Two qubits with antisymmetric exchange, and two modes with anisotropic and quadrature coupling

With Pauli matrices X, Y, Z and untruncated oscillators a and b, in units of a's quantum,
H = 0.25(Z₁ + Z₂) + 0.5(X₁Z₂ − Z₁X₂) + a†a + b†b + [(0.6(X₁ + X₂) + 0.3i(Y₁ + Y₂))a† + h.c.] + [0.3i(Y₁ + Y₂)b† + h.c.].
Bound the ground energy E from below, by sums of squares and by constraints on the ground state's moments.

Bounds are rounded outwards (lower ones down, upper ones up). Gaps and percentages come from the printed numbers, unless stated otherwise.

H is real. A Ritz state with up to 12 quanta gives E ≤ −1.94706298, which is S ≈ 0.829 below the uncoupled level at −1.118. Dropping the squares A†A with A = 0.6(X₁ + X₂) + 0.3i(Y₁ + Y₂) + a and A†A with A = 0.3i(Y₁ + Y₂) + b leaves −1.08 + 0.61(Z₁ + Z₂) − 0.72X₁X₂ + 0.5(X₁Z₂ − Z₁X₂) − 0.36Y₁Y₂, so E ≥ −2.6105, a gap of 0.80 S.

Any other squares A†A may be dropped too, if what remains acts on the qubits alone. Letting A combine a, a†, b, b† and qubit operators of the same symmetry gives −2.0975, closing 77% of that gap. Further terms in A, the best pair first, with the runners-up in brackets:
Z₁a and Z₁a†: −2.0095, 91% closed (in their place, the pair with Z₂a would reach about −2.0095 and that with Z₁b −2.0723).
Z₂a and Z₂a†: −1.9821, 95% closed (in their place, the pair with Z₁Z₂a would reach about −1.9924 and that with X₁a −1.9948).
iX₁Y₂a and iX₁Y₂a†: −1.9657, 97% closed (in their place, the pair with iY₁X₂a would reach about −1.9657 and that with Y₁Y₂a −1.9755).
iY₁X₂a and iY₁X₂a†: −1.9623, 98% closed (in their place, the pair with Z₂b would reach about −1.9624 and that with iY₁X₂b −1.9624).
iX₁Y₂b and iX₁Y₂b†: −1.9581, 98% closed (in their place, the pair with iY₁X₂b would reach about −1.9581 and that with X₁X₂b −1.9586).

Pruned and rounded, such a certificate is H = R + Σ Qᵢⱼvᵢ†vⱼ, with Q positive semidefinite and given by its lower triangle:
v = (X₁, iY₁, X₂, iY₂, iX₁Y₂, X₁Z₂, iY₁X₂, a, a†, b, b†),
Q = [0.481; −0.148, 0.223; 0.319, 0.02, 0.393; −0.174, 0.23, −0.004, 0.243; −0.056, 0.018, −0.075, 0.027, 0.035; 0.127, −0.159, −0.036, −0.167, −0.011, 0.145; 0.074, −0.024, 0.04, −0.029, −0.01, 0.028, 0.016; 0.385, 0.141, 0.51, 0.123, −0.047, −0.134, 0.04, 0.824; 0.215, −0.159, 0.09, −0.177, −0.047, 0.134, 0.04, 0, 0.176; −0.12, 0.247, −0.061, 0.239, −0.017, −0.052, 0.022, −0.071, −0.052, 0.963; 0.12, −0.053, 0.061, −0.061, −0.017, 0.052, 0.022, 0.052, 0.071, 0, 0.037].
Expanding reproduces H's terms with oscillators, for example:
X₁a: 0.385 + 0.215 = 0.6
iY₁a: −0.141 − 0.159 = −0.3
X₂a: 0.51 + 0.09 = 0.6
iY₂a: −0.123 − 0.177 = −0.3
iY₁b: −0.247 − 0.053 = −0.3
iY₂b: −0.239 − 0.061 = −0.3
a†a: 0.824 + 0.176 = 1
b†b: 0.963 + 0.037 = 1
X₁b: −0.12 + 0.12 = 0
X₂b: −0.061 + 0.061 = 0
What remains is R = −1.749 − 0.054X₁ − 0.046Z₁ + 0.07X₂ − 0.012Z₂ − 0.304X₁X₂ + 0.35X₁Z₂ − 0.46Y₁Y₂ − 0.352Z₁X₂ − 0.298Z₁Z₂, whose lowest eigenvalue gives E ≥ −2.217. This short version closes 59% of the first gap.

Allowing every A that is linear in the oscillators is the same as minimizing ⟨H⟩ over moments of degree 2 with all ⟨A†A⟩ ≥ 0, and gives −1.9502. An eigenstate also has ⟨[H, O]⟩ = 0, which that optimum violates. Of the most violated cases, these four gain most, with shares from unrounded bounds:
[H, X₂a] = −0.6 + 0.3Z₂ − 0.6X₁X₂ − 0.3iY₁X₂ − X₂a + 0.5iY₂a + iX₁Y₂a − 0.6(Z₂a² − Z₂a†a + Z₂ab − Z₂b†a) has the mean 0.024. Imposed alone, it closes 6.8% of what is left.
[H, X₁a] = −0.6 + 0.3Z₁ − 0.6X₁X₂ − 0.3iX₁Y₂ − X₁a + 0.5iY₁a − iY₁X₂a − 0.6(Z₁a² − Z₁a†a + Z₁ab − Z₁b†a) has the mean 0.024. Imposed alone, it closes 6.8% of what is left.
[H, iZ₁Y₂a] = 0.3Z₁ − 0.3iX₁Y₂ + 0.6(Y₁Y₂ − Z₁Z₂) + Z₂a + 0.5Z₁X₂a − iZ₁Y₂a + 0.6i(X₁Y₂a² − X₁Y₂a†a + X₁Y₂ab − X₁Y₂b†a) + 1.2(Y₁Y₂a² + Y₁Y₂a†a − Z₁Z₂a² − Z₁Z₂a†a) has the mean 0.019. Imposed alone, it closes under 1% of what is left.
[H, iY₁Z₂a] = 0.3Z₂ − 0.3iY₁X₂ + 0.6(Y₁Y₂ − Z₁Z₂) − Z₁a + 0.5X₁Z₂a − iY₁Z₂a + 0.6i(Y₁X₂a² − Y₁X₂a†a + Y₁X₂ab − Y₁X₂b†a) + 1.2(Y₁Y₂a² + Y₁Y₂a†a − Z₁Z₂a² − Z₁Z₂a†a) has the mean 0.019. Imposed alone, it closes under 1% of what is left.
A ground state has ⟨O†[H, O]⟩ ≥ 0 as well, since O cannot lower its energy. The cases that limit the fourth moments are
O = a²: ⟨1.2(X₁a†²a + X₂a†²a) + 0.6i(Y₁a†²a + Y₂a†²a) + 2a†²a²⟩ ≤ 0.
O = ab: ⟨0.3i(Y₁a†b†a + Y₂a†b†a + Y₁a†b†b + Y₂a†b†b) + 0.6(X₁a†b†b + X₂a†b†b) + 2a†b†ab⟩ ≤ 0.
O = b²: ⟨0.6i(Y₁b†²b + Y₂b†²b) + 2b†²b²⟩ ≤ 0.

In the table O runs over the products whose commutator fits the degree, and ⟨Oᵢ†[H, Oⱼ]⟩ is a positive matrix.
constraints | moments | lower bound | gap/S | time
degree 2: squares | 125 | −1.9502 | 0.0038 | 20 ms
and [H, O] | 125 | −1.9491 | 0.0025 | 20 ms
and O†[H, O] | 125 | −1.9491 | 0.0025 | 40 ms
degree 4: squares alone | 571 | −1.9502 | 0.0038 | 0.6 s
and O†[H, O] for O = a², ab, b² | 571 | −1.94736 | 3.6e-4 | 0.4 s
and [H, O] | 571 | −1.94718 | 1.4e-4 | 0.6 s
and O†[H, O] | 571 | −1.94706312 | 1.7e-7 | 4 s
Squares of degree 4 alone gain nothing, as their quartic terms cannot cancel. The solver's residuals are bounded with the ground state's ‖aᵏψ‖ ≤ 1.8ᵏ and ‖bᵏψ‖ ≤ 0.6ᵏ, which follow from taking those powers for O. Maximizing ⟨H⟩ under the last row's constraints gives E ≤ −1.94656 with no trial state.

With ⟨H⟩ held below the Ritz bound, the sixth row encloses these moments of the equal mixture of ground states:
moment | first row's optimum (uncertified) | proved
⟨Z₁⟩ | −0.357 | [−0.361, −0.356]
⟨Z₂⟩ | −0.357 | [−0.361, −0.356]
⟨X₁Z₂⟩ | −0.385 | [−0.390, −0.386]
⟨Z₁X₂⟩ | 0.385 | [0.386, 0.390]
⟨X₁a⟩ | −0.747 | [−0.742, −0.739]
⟨iY₁a⟩ | 0.209 | [0.2064, 0.2074]
⟨X₂a⟩ | −0.747 | [−0.742, −0.739]
⟨iY₂a⟩ | 0.209 | [0.2064, 0.2074]
⟨iY₁b⟩ | 0.106 | [0.1057, 0.1060]